Which operators carry a lower bound: 8 electrons in 6 orbitals of glycolic acid

Glycolic acid (C₂H₄O₃, SMILES OCC(=O)O, with its heavy atoms numbered from the left). Its heavy atoms lie in the xy plane. Bond lengths in Å: C3–O4 1.20; C3–O5 1.33. We keep 8 electrons in 6 delocalized RHF/6-31G orbitals, named by their main parts, and freeze the other 32. Filled in the mean field: 1 = σ(C3–O5), 2 = pz(O5) + πz(C3–O4), 3 = p(O4), 4 = pz(O5) − πz(C3–O4). Empty: 5 = πz*(C3–O4), 6 = σ*(C3–O5).

Let a_p and b_p remove an up and a down electron from orbital p, and E_pq = a_p†a_q + b_p†b_q. Then H = Σ h_pq E_pq + ½ Σ (pq|rs) (E_pq E_rs − δ_qr E_ps) is defined by these rounded integrals, with h_pq = h_qp and (pq|rs) = (qp|rs) = (rs|pq). Any others are set to zero. That can drop small repulsion integrals, apart from their mean field, which we add to h. With that and the rounding, this H is only a model of the active space. Energies are in millihartree.
h11 = −4456, h22 = −3582, h33 = −3523, h44 = −3497, h55 = −3141, h66 = −3172, h13 = −80, h16 = 146, h24 = −9, h25 = 102, h36 = 31, h45 = −59
(11|11) = 819, (11|22) = 537, (11|33) = 322, (11|44) = 436, (11|55) = 467, (11|66) = 712, (22|22) = 482, (22|33) = 361, (22|44) = 444, (22|55) = 430, (22|66) = 508, (33|33) = 712, (33|44) = 482, (33|55) = 454, (33|66) = 356, (44|44) = 487, (44|55) = 438, (44|66) = 432, (55|55) = 547, (55|66) = 499, (66|66) = 684
(12|12) = 48, (13|13) = 26, (14|14) = 18, (15|15) = 19, (16|16) = 174, (23|23) = 9, (24|24) = 185, (25|25) = 86, (26|26) = 22, (34|34) = 21, (35|35) = 11, (36|36) = 35, (45|45) = 110, (46|46) = 13, (56|56) = 33
(11|13) = 79, (11|16) = −68, (11|24) = 134, (11|25) = 19, (11|36) = −68, (11|45) = −96, (22|13) = 30, (22|16) = −49, (22|24) = 78, (22|25) = −19, (22|36) = −26, (22|45) = −43, (33|13) = −59, (33|16) = 27, (33|24) = −153, (33|25) = −56, (33|36) = 87, (33|45) = 141, (44|16) = −35, (44|24) = −18, (44|25) = −59, (44|36) = 16, (44|45) = 47, (55|13) = −10, (55|16) = 73, (55|24) = −68, (55|25) = 50, (55|36) = 10, (55|45) = 9, (66|13) = 50, (66|16) = −15, (66|24) = 82, (66|25) = 34, (66|36) = −51, (66|45) = −80
(12|14) = 24, (12|15) = 9, (12|34) = 9, (12|46) = −20, (12|56) = 30, (13|16) = −39, (13|24) = 55, (13|36) = −24, (13|45) = −35, (14|26) = −14, (14|46) = −12, (15|26) = 17, (15|56) = 19, (16|24) = −100, (16|25) = 75, (16|36) = 28, (16|45) = 21, (23|34) = −11, (23|35) = −9, (24|25) = −22, (24|36) = −57, (24|45) = −110, (25|36) = −13, (25|45) = −43, (26|56) = 9, (34|35) = 13, (36|45) = 50, (46|56) = −12

E₀ is the lowest energy of this finite-basis H for 8 electrons with total spin 0. ⟨H⟩ is linear in the moments γ_pq = ⟨E_pq⟩ and Γ(pq|rs) = ⟨E_pq E_rs⟩ − δ_qr γ_ps, the spin-free one- and two-electron reduced density matrices (RDMs). As H is real, we can take the state to be real, with γ_pq = γ_qp and Γ(pq|rs) = Γ(rs|pq) = Γ(qp|sr). Minimizing ⟨H⟩ over all values of the moments that meet a chosen set of necessary conditions is a semidefinite program, and gives a lower bound (the variational 2-RDM method, or bootstrap).

Our operators are the excitations E_pq, the triplet excitations M_pq = √6 b_p†a_q, the singlet pairs S_pq = b_q a_p + b_p a_q, the triplet pairs T_pq = √6 a_q a_p, the hole pairs S† and T†, and c_p = √2 a_p and c†. The square roots only clear fractions. Averaging a state over all directions of its spin leaves γ and Γ unchanged, so we always do so, for trial states too. Then γ and Γ determine the averages of our operators' products. Normal ordering gives
⟨E_pq†E_rs⟩ = δ_pr γ_qs + Γ(qp|rs)
⟨S_pq†S_rs⟩ = Γ(pr|qs) + Γ(ps|qr)
For holes, add 2δ_pq w_rs + 2δ_rs w_pq − δ_ps w_rq − δ_rq w_ps to each Γ(pq|rs), where w = δ − γ.

The N-representability conditions that we impose are:
- Sum rules, two for the number of electrons and one for the total spin: R = Σ γ_pp − 8, R_pq = Σ_r Γ(pq|rr) − 7γ_pq and V_pq = Σ_r Γ(pr|rq) + 2γ_pq are zero.
- Box bounds: 0 ≤ γ_pp ≤ 2, 0 ≤ Γ(pp|qq) ≤ 4, and any other γ is within ±1 and Γ within ±2.
- ⟨A†A⟩ ≥ 0 for each single operator A above.
- The square O†O has ⟨O†O⟩ ≥ 0 for every real combination O of the operators in a chosen basis, so that their moment matrix ⟨A†B⟩ is positive semidefinite. It has a block for each type of operator, and the constant 1 counts as type E. Complete blocks give the P (S, T), Q (S†, T†) and G (E, M) conditions.

This H is small enough to diagonalize, so we do that first. To make a trial state, we take the main kets of the exact lowest state, and optimize and round their amplitudes. This trial state, which we don't normalize, gives an upper bound. In its kets, pq creates the singlet pair a_p†b_q† + a_q†b_p†, and pp creates a_p†b_p†.
ψ = 500|11 22 33 44⟩ − 57|11 22 33 55⟩ − 33|11 33 44 55⟩ − 33|22 33 44 66⟩ − 24|11 24 33 55⟩ + 18|11 25 33 44⟩ − 17|11 22 36 45⟩ − 12|16 25 33 44⟩ − 8|11 22 44 66⟩ + 7|13 22 44 66⟩ − 6|11 22 33 45⟩ − 6|11 22 36 44⟩ − 6|11 33 44 66⟩ + 6|12 33 44 56⟩ − 6|16 22 33 45⟩ − 5|11 22 36 55⟩ − 4|11 24 36 55⟩ + 4|16 22 33 55⟩ − 4|22 33 44 55⟩ − 3|11 22 44 55⟩ + 3|22 33 45 66⟩ + 3|22 33 55 66⟩ + 3|33 44 55 66⟩ − 2|11 22 45 66⟩ + 2|11 25 36 44⟩ − 2|16 24 33 55⟩ + 2|24 33 55 66⟩ − |13 22 45 66⟩ − |13 25 44 66⟩ − |14 22 33 56⟩
Its energy is U ≈ −17954.243, and its correlation energy, counted from its first ket, is 52. The orbitals hold 1.99, 1.98, 1.99, 1.96, 0.06 and 0.02 electrons. By the gap we mean U minus the lower bound, and by a gain or loss a rise or fall of the lower bound. We also use E₀ to judge our progress and decide when to stop.

We start with all 157 operators in the basis. The bound is then −17955.756, and the gap is 1.513. Adding the T1 and T2 conditions as well, ⟨O†O + OO†⟩ ≥ 0 for every cubic O, would leave 0.237. The question is which of our operators the bound needs, if we let the gap grow to a limit of about 6.2. Choices are made before rounding, and ties or very near ties are broken arbitrarily. Gains, losses and computed bounds follow from the rounded gaps, so a very small gain or loss shows as zero. Moments, matrix entries, weights and other diagnostics are each rounded from unrounded values, so they can disagree in the last digits, or show as zero when small. Numbers are computed in floating point unless they are called proved. Proved bounds are rounded outwards, and the windows between them come from the printed numbers, as do percentages. By the minimizer we mean the optimal moments, taken near their analytic centre if they aren't unique.

Leaving aside the smallest blocks:
block | operators | gap without it | gap with no other block
E | 37 | 62.7 | 55.2
M | 36 | 2.510 | 2198
S | 21 | 2.037 | 8787
S† | 21 | 9.90 | 7309
T | 15 | 1.513 | 16066
T† | 15 | 6.03 | 16052

The dual solution is a certificate: it writes ⟨H⟩ as the bound plus nonnegative terms, such as weighted squares. A term's slack is its value in ψ, so the slacks add up to the gap and show where the bound, or ψ, falls short. In a tight certificate, an operator's square can therefore have a large weight only if the operator nearly annihilates ψ. A certificate's split into squares isn't unique, so squares that we quote in different places can come from different splits.

These are some of the certificate's main squares:
weight | operator | slack
585 | E16 + 0.26 E25 − 0.14 E24 + 0.48 + … | 0.22
163 | E45 + 0.72 E36 − 0.69 E11 + 2.66 + … | 0.15
96 | E25 + 0.4 E55 + 0.33 E22 − 1.31 + … | 0.06
90 | E21 + 0.92 E56 + 0.35 E41 + 0.32 E43 + … | 0.18
74 | M16 + 0.52 M25 + 0.18 M45 − 0.12 M66 + … | 0.08
58 | S44† + 0.73 S22† − 0.45 S25† + 0.23 S45† + … | 0.02
Since E16 puts an electron into the nearly full σ(C3–O5), it nearly annihilates ψ, and its square averages to only 0.017 there.
Since E45 puts an electron into the nearly full pz(O5) − πz(C3–O4), it nearly annihilates ψ, and its square averages to only 0.041 there.

Losses from leaving out sum rules instead: the R_pp → 0.000; the other R_pq → 0.000; the spin rules → 0.399; all but R → 2.19.

We first remove the whole of blocks T, c and c†, which leaves a gap of 1.513. We then try removing each operator in turn, and drop E14, E32, E33, M11, M22, M23, M46, M53, S12, S14, S15, S16, S23, S25, S26, S34, S35, S36, S46 and S56, which add little. That leaves a gap of 1.543. From here we remove one operator at a time. Removing an operator is like adding an infinite ε to its diagonal entry in the moment matrix. As ε grows, the bound falls at the rate Z, the operator's diagonal entry in the certificate's Gram matrix. But Z shrinks as other operators take over, at first over the range r = −Z/(dZ/dε). So Zr is a rough guide to the loss. It is usually too low, and far too low if the others can't take over fully. One extra solve gives Z and r for every operator, from the interior-point solver's Hessian on the central path at a barrier weight of gap/200. The first time, we try every removal by solving again. After that we try the four with the least Zr, five at random, and those that lost least when last tried. We take the one that loses least, and the tables show it with a random sample of the others that we tried.

Next we remove these, with the gap after each: M14 → 1.549; M34 → 1.554; M32 → 1.559; M43 → 1.564; M33 → 1.569; E31 → 1.577; M13 → 1.586; M12 → 1.596; M21 → 1.605; M41 → 1.607; M64 → 1.618; E34 → 1.634.

With 98 operators left, the gap is 1.634. We try 10 removals, and show 8.
operator | Z | r | Zr | loss
E24 | 19 | 0.017 | 0.32 | 0.748
E35 | 7.9 | 0.0017 | 0.013 | 0.048
E36 | 118 | 0.010 | 1.2 | 8.59
E56 | 62 | 0.0074 | 0.46 | 0.434
M35 | 2.3 | 0.010 | 0.023 | 0.039
M55 | 1.3 | 0.020 | 0.026 | 0.026
S15† | 8.8 | 0.0025 | 0.022 | 0.020
T14† | 48 | 0.0079 | 0.38 | 1.77
We remove S15†, which puts a singlet pair into σ(C3–O5) and πz*(C3–O4).
The new minimizer has Γ(36|44) = −0.047 (−0.041 in ψ; coefficient 32 in ⟨H⟩, counting every term with this moment). For A = S34†, B = S15†, C = S46† and D = S56†,
⟨A†A⟩ = 2 − γ33 − γ44 + Γ(33|44) + Γ(34|43) = 0.0023
⟨A†B⟩ = Γ(13|54) + Γ(14|53) = 0.0023, ⟨B†B⟩ = 2 − γ11 − γ55 + Γ(11|55) + Γ(15|51) = 0.0087
⟨A†C⟩ = −γ36 + Γ(34|46) + Γ(36|44) = −0.0046, ⟨B†C⟩ = Γ(14|56) + Γ(16|54) = 0.0093, ⟨C†C⟩ = 2 − γ44 − γ66 + Γ(44|66) + Γ(46|64) = 0.032
⟨A†D⟩ = Γ(35|46) + Γ(36|45) = −0.058, ⟨B†D⟩ = −γ16 + Γ(15|56) + Γ(16|55) = −0.007, ⟨C†D⟩ = −γ45 + Γ(45|66) + Γ(46|65) = 0.02, ⟨D†D⟩ = 2 − γ55 − γ66 + Γ(55|66) + Γ(56|65) = 1.93
So O = A − 0.4B + 0.2C + 0.03D has ⟨O†O⟩ = −0.0015, against 0.0011 in ψ.

With 97 operators left, the gap is 1.654. We try 12 removals, and show 7.
operator | Z | r | Zr | loss
E35 | 7.0 | 0.0021 | 0.015 | 0.048
M31 | 1.5 | 0.017 | 0.026 | 0.052
M35 | 2.2 | 0.010 | 0.022 | 0.040
M44 | 2.4 | 0.010 | 0.024 | 0.037
M56 | 0.69 | 0.027 | 0.019 | 0.022
M66 | 1.1 | 0.028 | 0.031 | 0.053
S24† | 170 | 0.030 | 5.1 | 30.6
We remove M56, which moves an electron from σ*(C3–O5) to πz*(C3–O4) and flips its spin.

Next we remove these, with the gap after each: M55 → 1.697; M65 → 1.721; M35 → 1.739; E35 → 1.773; M31 → 1.798.

With 91 operators left, the gap is 1.798. We try 10 removals, and show 6.
operator | Z | r | Zr | loss
E23 | 3.0 | 0.010 | 0.030 | 0.053
M66 | 1.0 | 0.028 | 0.028 | 0.044
S13 | 0.020 | 1.2 | 0.024 | 0.035
S33 | 0.022 | 2.4 | 0.053 | 0.089
S66 | 33 | 0.014 | 0.46 | 0.931
T25† | 76 | 0.0051 | 0.39 | 0.951
We remove S13, which takes a singlet pair from σ(C3–O5) and p(O4).

Next we remove M24, which leaves a gap of 1.862.

With 89 operators left, the gap is 1.862. We try 9 removals, and show 6.
operator | Z | r | Zr | loss
E23 | 2.9 | 0.010 | 0.029 | 0.050
M54 | 0.20 | 0.59 | 0.12 | 0.158
M66 | 1.1 | 0.029 | 0.032 | 0.048
S24 | 0.054 | 0.77 | 0.042 | 0.072
S33 | 0.020 | 2.4 | 0.048 | 0.073
S55 | 6.2 | 0.021 | 0.13 | 0.653
We remove M66, which flips the spin in σ*(C3–O5).

With 88 operators left, the gap is 1.910. We try 12 removals, and show 7.
operator | Z | r | Zr | loss
E23 | 2.9 | 0.010 | 0.029 | 0.050
E62 | 0.031 | 1.5 | 0.047 | 0.062
M42 | 0.68 | 0.045 | 0.031 | 0.050
M51 | 0.035 | 1.8 | 0.063 | 0.061
S33 | 0.020 | 2.4 | 0.048 | 0.072
S45 | 1.5 | 0.054 | 0.081 | 0.119
S55 | 6.1 | 0.021 | 0.13 | 0.655
We remove M42, which moves an electron from pz(O5) + πz(C3–O4) to pz(O5) − πz(C3–O4) and flips its spin.

Next we remove these, with the gap after each: E23 → 2.009; S33 → 2.071; M15 → 2.145; M26 → 2.150; M51 → 2.150; M62 → 2.150.

With 81 operators left, the gap is 2.150. We try 10 removals, and show 9.
operator | Z | r | Zr | loss
E43 | 2.5 | 0.021 | 0.053 | 0.093
E51 | 0.14 | 1.1 | 0.15 | 0.291
E64 | 0.062 | 1.2 | 0.074 | 0.121
M44 | 2.2 | 0.028 | 0.062 | 0.093
S24 | 0.060 | 0.89 | 0.053 | 0.100
S45 | 1.5 | 0.051 | 0.077 | 0.104
S14† | 64 | 0.0033 | 0.21 | 8.78
T14† | 32 | 0.0092 | 0.29 | 8.23
T26† | 47 | 0.016 | 0.75 | 0.396
We remove E43, which moves an electron from p(O4) to pz(O5) − πz(C3–O4).

Next we remove M44, which leaves a gap of 2.326.

With 79 operators left, the gap is 2.326. We try 10 removals, and show 7.
operator | Z | r | Zr | loss
E41 | 4.0 | 0.015 | 0.060 | 0.116
S24 | 0.061 | 0.89 | 0.054 | 0.101
S45 | 1.3 | 0.048 | 0.062 | 0.083
S23† | 82 | 0.0019 | 0.16 | 2.64
S45† | 35 | 0.041 | 1.4 | 55.8
T16† | 134 | 0.00040 | 0.054 | 0.574
T35† | 133 | 0.026 | 3.5 | 7.88
We remove S45, which takes a singlet pair from pz(O5) − πz(C3–O4) and πz*(C3–O4).
The new minimizer has Γ(46|56) = 0.0087 (0.000 in ψ; coefficient −24 in ⟨H⟩), Γ(11|11) = 1.98, Γ(14|15) = −0.001, Γ(16|16) = −0.135, Γ(44|55) = 0.049, Γ(45|54) = −0.017 and Γ(66|66) = 0.0115. For O = S66 − 0.5 S45 + 0.07 S11,
⟨O†O⟩ = 2Γ(66|66) + 0.25[Γ(44|55) + Γ(45|54)] + 0.0098Γ(11|11) − 2Γ(46|56) + 0.28Γ(16|16) − 0.14Γ(14|15) = 0.0230 + 0.0080 + 0.0194 − 0.0174 − 0.0378 + 0.0001 = −0.0047, against 0.011 in ψ.

Next we remove these, with the gap after each: M36 → 2.448; M54 → 2.471; T36† → 2.567.

With 75 operators left, the gap is 2.567. We try 10 removals, and show 7.
operator | Z | r | Zr | loss
E13 | 13 | 0.047 | 0.61 | 23.99
E41 | 5.2 | 0.016 | 0.083 | 0.172
E62 | 0.054 | 1.6 | 0.086 | 0.140
S24 | 0.074 | 0.91 | 0.067 | 0.121
S26† | 8.5 | 0.011 | 0.094 | 0.273
T13† | 3.5 | 0.0091 | 0.032 | 36.0
T16† | 139 | 0.00047 | 0.065 | 0.53
We remove S24, which takes a singlet pair from pz(O5) + πz(C3–O4) and pz(O5) − πz(C3–O4).

Next we remove these, with the gap after each: M63 → 2.804; E41 → 2.952; E12 → 3.06; E21 → 3.14; S22 → 3.32; E64 → 3.53; S44 → 3.73.

With 67 operators left, the gap is 3.73. We try 12 removals, and show 7.
operator | Z | r | Zr | loss
E53 | 0.11 | 1.4 | 0.15 | 0.26
E66 | 75 | 0.010 | 0.75 | 3.52
M16 | 65 | 0.026 | 1.7 | 1.43
S26† | 8.0 | 0.013 | 0.10 | 0.32
T13† | 5.0 | 0.0084 | 0.042 | 36.0
T16† | 123 | 0.00044 | 0.054 | 24.38
T45† | 79 | 0.0010 | 0.079 | 0.55
We remove E53, which moves an electron from p(O4) to πz*(C3–O4).
The new minimizer has Γ(46|56) = 0.012 (0.000 in ψ; coefficient −24 in ⟨H⟩) and Γ(35|46) = 0.099 (0.064 in ψ; coefficient 0 in ⟨H⟩). For A = E46, B = E65, C = E53 and D = E51,
⟨A†A⟩ = γ66 + Γ(46|64) = 0.0060
⟨A†B⟩ = Γ(46|56) = 0.0121, ⟨B†B⟩ = γ55 + Γ(56|65) = 0.051
⟨A†C⟩ = Γ(35|46) = 0.099, ⟨B†C⟩ = Γ(35|65) = −0.06, ⟨C†C⟩ = γ33 + Γ(35|53) = 1.93
⟨A†D⟩ = Γ(15|46) = 0.077, ⟨B†D⟩ = Γ(15|65) = 0.00, ⟨C†D⟩ = γ13 + Γ(15|53) = −0.01, ⟨D†D⟩ = γ11 + Γ(15|51) = 1.92
So O = A − 0.3B − 0.06C − 0.04D has ⟨O†O⟩ = −0.0069, against 0.0082 in ψ.

With 66 operators left, the gap is 3.99. We try 12 removals, and show 6.
operator | Z | r | Zr | loss
E62 | 0.10 | 2.0 | 0.20 | 0.36
S11 | 0.12 | 1.7 | 0.20 | 0.37
S35† | 103 | 0.054 | 5.6 | 9.75
S45† | 33 | 0.043 | 1.4 | 56.2
T16† | 118 | 0.00048 | 0.057 | 24.40
T24† | 25 | 0.0024 | 0.060 | 60.0
We remove E62, which moves an electron from pz(O5) + πz(C3–O4) to σ*(C3–O5).
The new minimizer has Γ(26|26) = −0.096 (−0.02 in ψ; coefficient 22 in ⟨H⟩), Γ(26|62) = −0.0224 (−0.0193 in ψ; coefficient 22 in ⟨H⟩), γ22 = 1.98 and γ66 = 0.0231. For O = E26 + 0.05 E62,
⟨O†O⟩ = [γ66 + Γ(26|62)] + 0.0025[γ22 + Γ(26|62)] + 0.1Γ(26|26) = 0.0007 + 0.0049 − 0.0096 = −0.0040, against 0.0034 in ψ.

With 65 operators left, the gap is 4.35. We try 12 removals, and show 6.
operator | Z | r | Zr | loss
E51 | 0.17 | 1.5 | 0.26 | 0.53
S11 | 0.12 | 1.7 | 0.20 | 0.36
S16† | 9.4 | 0.014 | 0.13 | 184.1
S56† | 0.94 | 1.8 | 1.7 | 4.23
T13† | 6.1 | 0.0066 | 0.040 | 36.0
T16† | 120 | 0.00053 | 0.064 | 24.33
We remove S11, which takes a singlet pair from σ(C3–O5).
The new minimizer has Γ(56|56) = −0.025 (0.003 in ψ; coefficient 33 in ⟨H⟩), Γ(11|11) = 1.98, Γ(15|15) = −0.06, Γ(16|16) = −0.144, Γ(55|55) = 0.052 and Γ(66|66) = 0.012. For O = S66 + 0.5 S55 + 0.1 S11,
⟨O†O⟩ = 2Γ(66|66) + 0.5Γ(55|55) + 0.02Γ(11|11) + 2Γ(56|56) + 0.4Γ(16|16) + 0.2Γ(15|15) = 0.024 + 0.026 + 0.040 − 0.050 − 0.058 − 0.012 = −0.030, against 0.033 in ψ.

With 64 operators left, the gap is 4.71. We try 11 removals, and show 6.
operator | Z | r | Zr | loss
E45 | 152 | 0.13 | 20 | 175.4
E55 | 34 | 0.0078 | 0.27 | 1.05
S26† | 15 | 0.0067 | 0.10 | 0.47
S45† | 33 | 0.041 | 1.4 | 56.2
T24† | 27 | 0.0023 | 0.062 | 60.0
T45† | 80 | 0.00090 | 0.072 | 0.50
We remove S26†, which puts a singlet pair into pz(O5) + πz(C3–O4) and σ*(C3–O5). That makes the constant matter more: its loss rises from 3.40 to 4.90.
The new minimizer has Γ(23|64) = 0.004 (−0.005 in ψ; coefficient 0 in ⟨H⟩) and Γ(24|63) = 0.013 (0.009 in ψ; coefficient −114 in ⟨H⟩). For A = S34† and B = S26†,
⟨A†A⟩ = 2 − γ33 − γ44 + Γ(33|44) + Γ(34|43) = 0.002
⟨A†B⟩ = Γ(23|64) + Γ(24|63) = 0.017, ⟨B†B⟩ = 2 − γ22 − γ66 + Γ(22|66) + Γ(26|62) = 0.017
So O = A − 0.6B has ⟨O†O⟩ = −0.012, against 0.0030 in ψ.

Next we remove these, with the gap after each: S55 → 5.40; S66 → 5.40; T45† → 5.75; E51 → 6.15.

Every removal that we try now would take the gap past our limit, so we stop. A check of all the removals shows that the cheapest, of M52, would raise it to 6.72. We end with these 59 operators, for which the bound is −17960.39 and the gap is 6.15:
Block E: all but E12, E14, E21, E23, E31, E32, E33, E34, E35, E41, E43, E51, E53, E62 and E64
Block M: M16, M25, M45, M52, M61
Block S†: all but S15† and S26†
Block T†: all but T36† and T45†

Losses don't add. Two operators that can stand in for each other lose more together than the sum, and two that need each other lose less. We try a random 40 of the 1090 pairs that share an orbital or a block. These are the three that lose most relative to the sum, the two that lose least, and three more at random:
A | B | without A | without B | without both
E13 | E45 | 140.3 | 178.4 | 179.5
E15 | T13† | 3.98 | 36.0 | 39.9
E16 | E61 | 157.5 | 17.14 | 839
E22 | S23† | 7.09 | 5.64 | 81.3
E42 | T34† | 4.26 | 4.80 | 230.3
E44 | T24† | 3.72 | 60.2 | 63.8
E56 | E65 | 53.0 | 53.1 | 54.0
S44† | S56† | 169.6 | 5.26 | 173.8

The sum-of-squares certificate for the conditions that we chose, rounded to rational numbers and verified in exact arithmetic, proves E₀ ≥ −17960.40. These are some of its main squares:
weight | operator | slack
542 | E16 + 0.28 E25 − 0.21 E24 + 0.92 + … | 0.4
149 | E45 + 0.74 E36 − 0.67 E66 + 2.35 + … | 0.3
79 | S22† + 0.42 S44† − 0.23 S25† + 0.12 S55† + … | 0.8
66 | T26† + 0.99 T15† + 0.47 T46† − 0.3 T14† + … | 0.3
62 | S44† + 0.36 S45† − 0.25 S25† − 0.14 S16† + … | 0.1
53 | E25 + 0.71 E55 + 0.57 E36 − 2.08 + … | 0.2
To see why S22† and S55† go together, note that S22†|11 33 44 55⟩ = S55†|11 22 33 44⟩. These kets have amplitudes −33 and 500 in ψ, so they cancel in S22† + 0.066 S55†. Its square averages to 0.00058 in ψ, against 0.017 for S22† alone.

With the trial state, we have proved −17960.40 ≤ E₀ ≤ −17954.24, a window of 6.16, or 12% of ψ's correlation energy. Our earlier diagonalization gave E₀ ≈ −17954.44, so the lower bound is off by 5.96 and the upper by 0.20.